How small can Ag⁸⁺ be?

Ag⁸⁺ (yttrium-like silver) has 39 electrons and a fixed nucleus, with H = Σᵢ(−½∇ᵢ² − 47/rᵢ) + W (continuum, nonrelativistic, atomic units), where W sums 1/rᵢⱼ over 741 pairs. What do bounds on energies prove about ⟨Σrᵢ⟩, ⟨Σrᵢ²⟩ and ⟨Σ1/rᵢ²⟩ in an exact ground state, of energy E?

Bounds are rounded outwards (lower ones down, upper ones up), as are the two percentages that pin ⟨Σ1/rᵢ²⟩. The gap and percentages come from the printed numbers.

The Hartree–Fock determinant [Kr] 4d³ ⁴F gives E ≤ −5179. So for an observable A and any number t, a lower bound L on H + tA gives, in the ground state, t⟨A⟩ ≥ L − E ≥ L + 5179. Smearing the 39 electrons to Gaussians of width s lowers their repulsion, and their difference from a screening charge (charges q shaped like exp(−r²/a²)) has a positive Coulomb energy. Dropping that square gives Onsager's inequality W ≥ Σᵢu(rᵢ) − D, with u(r) = maxₛ[Σq erf(r/√(a² + s²))/r − 1/(√(2π)s)] and D = ΣΣqq′/√(π(a² + a′²)). That leaves independent electrons, whose lowest levels we add up. At t = 0, (q, a) = (1.8, 0.032), (6.4, 0.096), (17.2, 0.28), (13.4, 0.78) gives D ≤ 1867.83 (the unrounded sum of self-energies near 40.4, 170, 422, 91.8 and cross terms near 128, 124, 34.9, 420, 123, 314). At a few radii, with one term for each Gaussian and the smeared electron's self-energy last, adding the terms as rounded:

r | best s | u(r) | screened charge 47 − ru
0.02 | 0.023 | 47 + 72 + 69 + 19 − 17 = 190 | 43.2
0.05 | 0.031 | 32.0 + 66.1 + 68.2 + 19.3 − 12.9 = 172.7 | 38.4
0.1 | 0.047 | 17.8 + 52.1 + 65.6 + 19.2 − 8.5 = 146.2 | 32.4
0.2 | 0.079 | 9.0 + 31.3 + 57.5 + 18.9 − 5.0 = 111.7 | 24.7
0.5 | 0.17 | 3.60 + 12.80 + 33.34 + 16.73 − 2.35 = 64.12 | 14.9
1 | 0.37 | 1.80 + 6.40 + 17.16 + 12.04 − 1.08 = 36.32 | 10.7
2 | 0.83 | 0.90 + 3.20 + 8.59 + 6.61 − 0.48 = 18.82 | 9.4

Lower bounds on the filled levels of −½∇² − 47/r + u are 1s² −921.26, 2s² −140.54, 2p⁶ −132.15, 3s² −31.35, 3p⁶ −27.83, 3d¹⁰ −21.15, 4s² −9.24, 4p⁶ −8.01, 4d³ −5.88, so E ≥ −3441.86 − 1867.83 ≥ −5310. That gap, 131 or 2.5% of the upper bound's size, gets divided by t, so t can't be small, while a large t distorts the atom.

The virial theorem puts the kinetic energy at T ≤ 5310. Hardy's inequality gives ⟨Σ1/rᵢ²⟩ ≤ 8T ≤ 42480. Filling oscillator shells, 2 × 1.5 + 6 × 2.5 + 12 × 3.5 + 19 × 4.5 = 145.5, gives ⟨Σrᵢ²⟩ ≥ 145.5²/2T ≥ 1.9. Filling hydrogenic ones gives ⟨Σ1/rᵢ⟩ ≤ 2√((2/2 + 8/8 + 18/18 + 11/32)T) ≤ 267, so ⟨Σrᵢ⟩ ≥ 39²/267 ≥ 5.6. Adding tA to the one-electron potential, and refitting the screening, gives, around the best t:

A | t | L | ⟨A⟩
Σ1/rᵢ² | −0.02 | −5556 | ≤ 18850
Σ1/rᵢ² | −0.05 | −6039 | ≤ 17200
Σ1/rᵢ² | −0.1 | −7643 | ≤ 24640
Σ1/rᵢ² | 0.03 | −5012 | ≥ 5566
Σ1/rᵢ² | 0.07 | −4701 | ≥ 6828
Σ1/rᵢ² | 0.15 | −4248 | ≥ 6206
Σrᵢ | 30 | −4854 | ≥ 10.8
Σrᵢ | 70 | −4327 | ≥ 12.1
Σrᵢ | 150 | −3430 | ≥ 11.6
Σrᵢ² | 30 | −5051 | ≥ 4.2
Σrᵢ² | 70 | −4804 | ≥ 5.3
Σrᵢ² | 150 | −4454 | ≥ 4.8

With the term 70r², (q, a) = (1.6, 0.031), (5.4, 0.085), (14.2, 0.23), (17.7, 0.44) gives D ≤ 2259.04 and, per electron, the lower bounds 1s² −903.87, 2s² −124.03, 2p⁶ −115.51, 3s² −11.74, 3p⁶ −8.47, 3d¹⁰ −2.65, 4s² 26.83, 4p⁶ 27.90, 4f³ 28.00, so H + tA ≥ −2544.60 − 2259.04 ≥ −4804. Hence ⟨Σrᵢ²⟩ ≥ (−4804 + 5179)/70 ≥ 5.3. Compared with t = 0, this filling has 3 more in 4f, with 3 fewer in 4d.

With the term 70r, (q, a) = (1.7, 0.031), (5.3, 0.085), (15.3, 0.22), (16.8, 0.47) gives D ≤ 2303.20 and, per electron, the lower bounds 1s² −897.03, 2s² −113.55, 2p⁶ −105.72, 3s² 3.36, 3p⁶ 6.37, 3d¹⁰ 11.60, 4s² 41.60, 4p⁶ 42.68, 4f³ 44.08, so H + tA ≥ −2023.02 − 2303.20 ≥ −4327. Hence ⟨Σrᵢ⟩ ≥ (−4327 + 5179)/70 ≥ 12.1.

The term −0.05/r² lowers the effective l of s states to √(¼ − 0.1) − ½ = −0.11. Then (q, a) = (1.8, 0.027), (6.3, 0.09), (17.1, 0.27), (13.6, 0.76) gives D ≤ 1932.26 and, per electron, the lower bounds 1s² −1206.78, 2s² −166.16, 2p⁶ −136.86, 3s² −35.91, 3p⁶ −28.42, 3d¹⁰ −21.03, 4s² −10.21, 4p⁶ −8.11, 4d³ −5.85, so H + tA ≥ −4106.31 − 1932.26 ≥ −6039. Hence ⟨Σ1/rᵢ²⟩ ≤ (−6039 + 5179)/(−0.05) ≤ 17200.

For comparison, per electron in the determinant's (not canonical) orbitals:

subshell | ⟨1/r²⟩ | ⟨r⟩ | ⟨r²⟩
1s | 4337 | 0.0324 | 0.00140
2s | 456 | 0.140 | 0.0231
2p | 152 | 0.120 | 0.0175
3s | 87.7 | 0.379 | 0.164
3p | 28.8 | 0.371 | 0.160
3d | 15.7 | 0.344 | 0.140
4s | 18.3 | 0.898 | 0.907
4p | 5.82 | 0.943 | 1.00
4d | 2.77 | 1.05 | 1.27
sum over all 39 | 11083 | 18.1 | 14.5

So ⟨Σ1/rᵢ²⟩, of which 1s supplies 78%, is pinned between 61% and 156% of the determinant's value. The bound on ⟨Σrᵢ⟩ reaches 67% (from T alone, 31%), and that on ⟨Σrᵢ²⟩, of which 4p supplies 41%, reaches 37% (from T alone, 13%). Neither gets an upper bound, since for t < 0 the energy is unbounded below.